An electron in a layer with image forces and a magnetic field: hypervirial bounds

In effective atomic units, H = −½ d²/dz² − 0.25/z + 0.00125(z − 5)² acts in the 1D continuum region 0 < z < 10, with ψ = 0 on both walls. The 1/z term is the attraction to an image charge. A magnetic field B = 0.05 lies in the plane of the walls, and the momentum along them centres its parabola at z = 5. Use moments of the density to locate E, the lowest level, and its force on the wall at z = R = 10, meaning −∂E/∂R at fixed potential.

Bounds, including intermediate ones, are rounded outwards (lower ones down, upper ones up), and the e at which the search starts is rounded down. Gaps come from the printed numbers.

With z = 10x and e = 200E, u = ψ obeys −u″ + Qu = eu, where Q = −5/x + 25/4 − 25x + 25x². Let ∫u² dx = 1 and w = u′(1)². For g(0) = 0, the commutator with g∂ + ∂g gives ⟨Dg⟩ = g(1)w, where Dg = ½g‴ + 2(e − Q)g′ − Q′g. So
  g = x: w = 2e + 5⟨1/x⟩ − 25/2 + 75⟨x⟩ − 100⟨x²⟩
  g = x²: w = 4e⟨x⟩ + 15 − 25⟨x⟩ + 125⟨x²⟩ − 150⟨x³⟩
  g = x³: w = 6e⟨x²⟩ + 3 + 25⟨x⟩ − (75/2)⟨x²⟩ + 175⟨x³⟩ − 200⟨x⁴⟩
  g = x⁴: w = 8e⟨x³⟩ + 12⟨x⟩ + 35⟨x²⟩ − 50⟨x³⟩ + 225⟨x⁴⟩ − 250⟨x⁵⟩
  g = x⁵: w = 10e⟨x⁴⟩ + 30⟨x²⟩ + 45⟨x³⟩ − (125/2)⟨x⁴⟩ + 275⟨x⁵⟩ − 300⟨x⁶⟩
  g = x⁶: w = 12e⟨x⁵⟩ + 60⟨x³⟩ + 55⟨x⁴⟩ − 75⟨x⁵⟩ + 325⟨x⁶⟩ − 350⟨x⁷⟩
  g = x⁷: w = 14e⟨x⁶⟩ + 105⟨x⁴⟩ + 65⟨x⁵⟩ − (175/2)⟨x⁶⟩ + 375⟨x⁷⟩ − 400⟨x⁸⟩
If Dg > 0 inside and g(1) ≤ 0, the two sides have opposite signs, so no level has that e. Dg is linear in e, so checking two energies excludes all between. The windows below are placed knowing the levels, from local-energy bounds.

The terms 0.03125 − 0.0125z + 0.00125z² are at least 0. Removing the wall at z = 10 lowers every level, to the Coulomb level n = 1, so E ≥ −0.25²/(2·1²) = −0.03125. The search therefore starts at e = −7.

g = x − 7x² + 14x³ − 12x⁴ + 4x⁵ has g(1) = 0 and
  x·Dg = e(2x − 28x² + 84x³ − 96x⁴ + 40x⁵) + 5 − (151/2)x + 456x² − 1800x³ + 4280x⁴ − 5750x⁵ + 4100x⁶ − 1200x⁷.
At e = −7 that is 5 − (179/2)x + 652x² − 2388x³ + 4952x⁴ − 6030x⁵ + 4100x⁶ − 1200x⁷, which stays above 0.26 on 0 < x < 1, coming closest near x = 0.16.
At e = −5.5 that is 5 − (173/2)x + 610x² − 2262x³ + 4808x⁴ − 5970x⁵ + 4100x⁶ − 1200x⁷, which stays above 0.011 on 0 < x < 1, coming closest near x = 0.41.
This excludes −7 ≤ e ≤ −5.5.

g = 6x − 74x² + 194x³ − 228x⁴ + 142x⁵ − 49x⁶ + 9x⁷ has g(1) = 0 and
  x·Dg = e(12x − 296x² + 1164x³ − 1824x⁴ + 1420x⁵ − 588x⁶ + 126x⁷) + 30 − 603x + 4414x² − 20845x³ + 59900x⁴ − 100725x⁵ + 100310x⁶ − (118625/2)x⁷ + 20525x⁸ − 3600x⁹.
At e = −5.5 that is 30 − 669x + 6042x² − 27247x³ + 69932x⁴ − 108535x⁵ + 103544x⁶ − (120011/2)x⁷ + 20525x⁸ − 3600x⁹, which stays above 1.2 on 0 < x < 1, coming closest near x = 0.54.
At e = −4.5 that is 30 − 657x + 5746x² − 26083x³ + 68108x⁴ − 107115x⁵ + 102956x⁶ − (119759/2)x⁷ + 20525x⁸ − 3600x⁹, which stays above 0.057 on 0 < x < 1, coming closest near x = 0.39.
This excludes −5.5 ≤ e ≤ −4.5.

g = −3x² + 15x³ − 26x⁴ + 19x⁵ − 5x⁶ has g(1) = 0 and
  x·Dg = e(−12x² + 90x³ − 208x⁴ + 190x⁵ − 60x⁶) + 138x² − (2555/2)x³ + 4930x⁴ − (20625/2)x⁵ + 12100x⁶ − 7325x⁷ + 1750x⁸.
At e = 4 that is 90x² − (1835/2)x³ + 4098x⁴ − (19105/2)x⁵ + 11860x⁶ − 7325x⁷ + 1750x⁸, which stays above 0.55x² on 0 < x < 1, coming closest near x = 0.60.
At e = 10 that is 18x² − (755/2)x³ + 2850x⁴ − (16825/2)x⁵ + 11500x⁶ − 7325x⁷ + 1750x⁸, which stays above 0.65x² on 0 < x < 1, coming closest near x = 0.71.
This excludes 4 ≤ e ≤ 10.

Local-energy bounds show that the lowest level is the only one between e = −4.5 and 4, with the next Δ ≈ 28.2 higher. For each degree of g, linear programs extend chains of excluded windows inwards from those two values until the steps become small, each aimed part of the way to the known level and checked exactly. On what is left, any g with g(1) = 1 puts w between the extremes of Dg.
degree | new windows | e ≥ | e ≤ | gap/Δ | w ≥ | w ≤ | seconds
4 | 0 | −4.5 | 4.0 | 0.30 | 0 | 20 | 0.06
6 | 8 | −4.2 | −0.3 | 0.14 | 5.6 | 11.9 | 0.2
8 | 5 | −3.9 | −0.6 | 0.12 | 6.9 | 11.2 | 0.2
10 | 18 | −3.5 | −2.4 | 0.039 | 7.5 | 8.9 | 0.5
12 | 16 | −3.38 | −2.76 | 0.022 | 7.63 | 8.40 | 0.6
14 | 11 | −3.34 | −2.88 | 0.016 | 7.69 | 8.24 | 0.6
16 | 4 | −3.27 | −2.90 | 0.013 | 7.77 | 8.23 | 0.4
The best of these give −0.0164 ≤ E ≤ −0.0145, and the force w/(2R³) = w/2000 lies between 0.00388 and 0.00412.

The eigenfunction has e ≈ −3.153, ⟨1/x⟩ ≈ 3.2239, ⟨x⟩ ≈ 0.41391 and ⟨x²⟩ ≈ 0.20445 (uncertified), so the first relation reads w ≈ −6.306 + 16.120 − 12.500 + 31.043 − 20.445 ≈ 7.91.